CO₅⁴⁵⁺ as a pentagonal pyramid: a lower bound from the local energy of a combination of Slater functions

An electron moves around these fixed nuclei, with positions (x, y, z) in bohr:
  1: charge 6 at (0, 0, 0.304)
  2: charge 8 at (0.51, 0, −0.026)
  3: charge 8 at (0.158, 0.485, −0.026)
  4: charge 8 at (−0.413, 0.3, −0.026)
  5: charge 8 at (−0.413, −0.3, −0.026)
  6: charge 8 at (0.158, −0.485, −0.026)
E is the ground-state energy. In atomic units, without the constant repulsion between the nuclei, H = −∇²/2 + V, where V is the sum over the nuclei of −(charge)/(distance from the nucleus). Write Δ for ∇².
A variational calculation with many Gaussians gives E ≈ −92.11 (computed). The task is to prove a lower bound without a basis set.

Terms that are alike share a coefficient, and are written as sums:
  Σ is over all the nuclei
  Σ_A is over nucleus 1
  Σ_B is over nuclei 2, 3, 4, 5 and 6
  Σ_K is over the pairs (1, 2), (1, 3), (1, 4), (1, 5) and (1, 6), 0.61 apart
  Σ_L is over the pairs (2, 3), (2, 6), (3, 4), (4, 5) and (5, 6), 0.60 apart
  Σ_T is over the triples (1, 2, 3), (1, 2, 6), (1, 3, 4), (1, 4, 5) and (1, 5, 6)
Inside a sum, a, b and d are the electron's distances from the first, second and third nucleus. So |∇a| = 1 and Δa = 2/a, and c = ∇a·∇b is the cosine of the angle between the directions to the two nuclei. Also r² = x² + y² + z².

For a positive function P, which may have cusps but no kink across a surface, the local energy of φ = P is
  W = Hφ/φ = V − ΔP/(2P).
For any state ψ, integration by parts gives ⟨ψ|H − W|ψ⟩ = ∫|∇ψ − ψ∇φ/φ|²/2 ≥ 0, so E ≥ inf W (Barta's inequality). If P is a linear combination of fixed functions, W ≥ a given bound is one linear constraint on the coefficients for each point, so the best bound comes from linear programs, and needs no integrals. Only a few constraints are active. Adding a multiple of f to P changes W at the rate ((V − W)f − Δf/2)/P. The sum of these rates, weighted by the active constraints' Lagrange multipliers, is the rate at which the best bound starts to change, so it gives the coefficient's sign. The exception is an f that outgrows P far away, as a negative coefficient would then make P negative. Limits are for ε → 0⁺. Where W diverges, the constraint is that its leading coefficient is not negative, and the rates are those of that coefficient. The rates use the printed coefficients. Multipliers and optimized values are only computed. The multipliers add up to 1, apart from those where W diverges, and negligible ones are left out. “Proved” means that P > 0 and W ≥ the bound were verified for all configurations by interval arithmetic on boxes, with 1/r as a coordinate far away, and with each pole bounded through its coefficient. Proved bounds are rounded down, and the gaps and their percentages come from the bounds and E as printed.

Far away, W tends to −k²/2 if P falls off as exp(−kr), so the bound can only approach E if k ≤ √(−2E) ≈ 13.6. Start with equal orbitals on all the nuclei, P = Σ(exp(−12a)). At a nucleus, W has a pole with coefficient 12/P minus the charge. For one nucleus of each kind:
  nucleus 1: P ≈ 1.003, coefficient 5.964
  nucleus 2: P ≈ 1.002, coefficient 3.976
No pole is negative, and E ≥ −139 is proved, which leaves a gap of 47 to the computed E. W is lowest at (0, 0, −0.09), 0.39 from nucleus 1, which is constraint (1).

Each new term comes from a scan of simple ones, with exponents and constants sized from the variational calculation. Every candidate in turn is added, with all the coefficients roughly optimized, and is set aside if that fails or makes them very large. One of the rest is picked by how close its bound comes to the computed E, with a penalty for a long formula. The other candidates shown are sampled afterwards, favouring those that gain, but leaving out any that beat it or nearly tie. Pairs of the candidates shown are tried too, though some may be skipped. A pair is kept only if it looks clearly better than those tried that include the term picked and have no tiny coefficient. The search also tries dropping a term that it added earlier. These tries are reported only when they are adopted.

Round 1. About 70 candidates are tried for a term βf, including these:
  f = Σ_A(exp(−12a)/(0.5 + a)), Δf = Σ_A((−24/(a(0.5 + a)) + 144/(0.5 + a) − 2/(a(0.5 + a)²) + 24/(0.5 + a)² + 2/(0.5 + a)³) exp(−12a)).
  f = Σ_K(ab exp(−6a − 6b)), Δf = Σ_K((2a/b + 2b/a − 12a(2 + c) − 12b(2 + c) + 2c + 72ab(1 + c)) exp(−6a − 6b)). It outgrows P far away, so β ≥ 0.
  f = Σ_K(b² exp(−12a)), Δf = Σ_K((6 − 24b²/a + 144b² − 48bc) exp(−12a)). It outgrows P far away, so β ≥ 0.
  f = Σ_K((a + b) exp(−6a − 6b)), Δf = Σ_K((2/a + 2/b − 48 − 12a/b − 12b/a + 72a + 72b − 24c + 72ac + 72bc) exp(−6a − 6b)). It outgrows P far away, so β ≥ 0.
With all the coefficients optimized again:
  f | rate at (1) | best β | bound
  Σ_A(exp(−12a)/(0.5 + a)) | −4.1 | −0.37 | −137
  Σ_K(ab exp(−6a − 6b)) | 12 | 31 | −109
  Σ_K(b² exp(−12a)) | −1.0 | no gain (meaning under about 1% of what is left to gain)
  Σ_K((a + b) exp(−6a − 6b)) | 42 | 31 | −103
Keep Σ_K((a + b) exp(−6a − 6b)), so that P = Σ(exp(−12a)) + β Σ_K((a + b) exp(−6a − 6b)).
With β = 30, E ≥ −103 is proved, which leaves a gap of 11.
At the optimum, the active constraint is:
  (1) (0.45, 0.08, −0.16), 0.17 from nucleus 2: multiplier 1

Round 2. About 60 candidates are tried for a term γf, including these:
  f = Σ_L((a + b)² exp(−6a − 6b)), Δf = Σ_L((4(a + b)/a − 12(a + b)²/a + 4(a + b)/b − 12(a + b)²/b + 4(1 + c) − 48(1 + c)(a + b) + 72(1 + c)(a + b)²) exp(−6a − 6b)). It outgrows P far away, so γ ≥ 0.
  f = Σ_B(exp(−20a)), Δf = Σ_B((400 − 40/a) exp(−20a)).
  f = Σ_K((a² − b²) exp(−20a)), Δf = Σ_K((−120a + 40b²/a + 400a² − 400b² + 80bc) exp(−20a)).
  f = Σ_A(exp(−12a)), Δf = Σ_A((144 − 24/a) exp(−12a)).
  f = Σ_B(a² exp(−20a)), Δf = Σ_B((6 − 120a + 400a²) exp(−20a)).
  f = Σ_B(a exp(−12a)), Δf = Σ_B((2/a − 48 + 144a) exp(−12a)).
With all the coefficients optimized again:
  f | rate at (1) | best γ | bound
  Σ_L((a + b)² exp(−6a − 6b)) | 0.60 | 9.4 | −100.7
  Σ_B(exp(−20a)) | −7.5 | −0.13 | −102.1
  Σ_K((a² − b²) exp(−20a)) | 0.00059 | no gain
  Σ_A(exp(−12a)) | −0.057 | no gain
  Σ_B(a² exp(−20a)) | 0.14 | 9.1 | −102.1
  Σ_B(a exp(−12a)) | 2.1 | 1.3 | −101.5
Keep Σ_L((a + b)² exp(−6a − 6b)), so that P = Σ(exp(−12a)) + β Σ_K((a + b) exp(−6a − 6b)) + γ Σ_L((a + b)² exp(−6a − 6b)).
With γ = 9 and β = 10, E ≥ −100.7 is proved, which leaves a gap of 8.6.
At the optimum, the active constraint is:
  (1) (0.391, 0.017, −0.047), 0.12 from nucleus 2: multiplier 1

Round 3. So far k = 12. Try other values in P = Σ(exp(−ka)) + β Σ_K((a + b) exp(−0.5ka − 0.5kb)) + γ Σ_L((a + b)² exp(−0.5ka − 0.5kb)), optimizing the coefficients for each:
  k = 9.7: −101.7
  k = 10: −101.6
  k = 11: −101.3
  k = 12: −100.7
  k = 13: −101.4
So k stays at 12.

Round 4. About 60 candidates are tried for a term δf, including these:
  f = Σ_K(exp(−12b)/(0.5 + a)), Δf = Σ_K((−24/(b(0.5 + a)) + 144/(0.5 + a) − 2/(a(0.5 + a)²) + 24c/(0.5 + a)² + 2/(0.5 + a)³) exp(−12b)).
  f = Σ_K(exp(−6a − 6b)), Δf = Σ_K((−12/a − 12/b + 72 + 72c) exp(−6a − 6b)).
  f = Σ_L(b² exp(−12a) + a² exp(−12b)), Δf = Σ_L((6 − 24b²/a + 144b² − 48bc) exp(−12a) + (6 − 24a²/b + 144a² − 48ac) exp(−12b)).
  f = Σ_K((b − a) exp(−12b)), Δf = Σ_K((−2/a + 2/b − 48 + 24a/b − 144a + 144b + 24c) exp(−12b)).
  f = Σ_L(ab exp(−6a − 6b)), Δf = Σ_L((2a/b + 2b/a − 12a(2 + c) − 12b(2 + c) + 2c + 72ab(1 + c)) exp(−6a − 6b)).
With all the coefficients optimized again:
  f | rate at (1) | best δ | bound
  Σ_K(exp(−12b)/(0.5 + a)) | 3.4 | 3.1 | −98.8
  Σ_K(exp(−6a − 6b)) | 0.42 | 1.9 | −100.2
  Σ_L(b² exp(−12a) + a² exp(−12b)) | −6.6 | −0.36 | −98.7
  Σ_K((b − a) exp(−12b)) | 5.0 | 0.44 | −99.0
  Σ_L(ab exp(−6a − 6b)) | −0.082 | −97 | −98.2
Keep Σ_L(ab exp(−6a − 6b)), so that P = Σ(exp(−12a)) + β Σ_K((a + b) exp(−6a − 6b)) + γ Σ_L((a + b)² exp(−6a − 6b)) + δ Σ_L(ab exp(−6a − 6b)).
With δ = −100, γ = 50 and β = 19, E ≥ −98.4 is proved, which leaves a gap of 6.3.
At the optimum, the active constraints are:
  (1) (0, 0, −0.1), 0.40 from nucleus 1: multiplier 0.93
  (2) (0.45, 0, −0.03), 0.060 from nucleus 2: multiplier 0.04
  (3) (0.56, 0, −0.02), 0.050 from nucleus 2: multiplier 0.03

Round 5. About 60 candidates are tried for a term ηf, including these:
  f = Σ_K(ab exp(−10a − 10b)), Δf = Σ_K((2a/b + 2b/a − 20a(2 + c) − 20b(2 + c) + 2c + 200ab(1 + c)) exp(−10a − 10b)).
  f = Σ_K(exp(−2.4a − 9.6b)), Δf = Σ_K((−4.8/a − 19.2/b + 5.76(17 + 8c)) exp(−2.4a − 9.6b)).
  f = Σ_A(a² exp(−12a)), Δf = Σ_A((6 − 72a + 144a²) exp(−12a)).
  f = Σ_A(exp(−20a)), Δf = Σ_A((400 − 40/a) exp(−20a)).
  f = Σ_L(exp(−12b)/(0.5 + a) + exp(−12a)/(0.5 + b)), Δf = Σ_L((−24/(a(0.5 + b)) + 144/(0.5 + b) − 2/(b(0.5 + b)²) + 24c/(0.5 + b)² + 2/(0.5 + b)³) exp(−12a) + (−24/(b(0.5 + a)) + 144/(0.5 + a) − 2/(a(0.5 + a)²) + 24c/(0.5 + a)² + 2/(0.5 + a)³) exp(−12b)).
With all the coefficients optimized again:
  f | rates at (1), (2), (3) | weighted sum | best η | bound
  Σ_K(ab exp(−10a − 10b)) | −0.0040, −0.0069, −0.0027 | −0.0041 | −400 | −97.0
  Σ_K(exp(−2.4a − 9.6b)) | −0.46, 3.5, 1.3 | −0.25 | −0.42 | −98.2
  Σ_A(a² exp(−12a)) | 0.0091, −0.026, −0.016 | 0.0069 | 18 | −98.1
  Σ_A(exp(−20a)) | −0.070, −0.0022, −0.00046 | −0.065 | no gain
  Σ_L(exp(−12b)/(0.5 + a) + exp(−12a)/(0.5 + b)) | −1.4, 24, 32 | 0.62 | 0.41 | −98.1
Keep Σ_K(ab exp(−10a − 10b)), so that P = Σ(exp(−12a)) + β Σ_K((a + b) exp(−6a − 6b)) + γ Σ_L((a + b)² exp(−6a − 6b)) + δ Σ_L(ab exp(−6a − 6b)) + η Σ_K(ab exp(−10a − 10b)).
With η = −400, δ = −100, γ = 49 and β = 20, E ≥ −97.2 is proved, which leaves a gap of 5.1.

So far, P = Σ(exp(−12a)) + 20 Σ_K((a + b) exp(−6a − 6b)) + 49 Σ_L((a + b)² exp(−6a − 6b)) − 100 Σ_L(ab exp(−6a − 6b)) − 400 Σ_K(ab exp(−10a − 10b))
gives E ≥ −97.2. The gap is 5.5% of the binding energy, −E.

The search went further. Those steps are left out, as each gained little or was not proved, but they did lead to a better bound. The best one proved is E ≥ −96.7, which leaves a gap of 4.6, and comes from
  P = Σ(exp(−12a)) + 19 Σ_K((a + b) exp(−6a − 6b)) + 43 Σ_L((a + b)² exp(−6a − 6b)) − 100 Σ_L(ab exp(−6a − 6b)) − 600 Σ_K(ab exp(−10a − 10b)) + 5 Σ_T(exp(−4a − 4b − 4d)).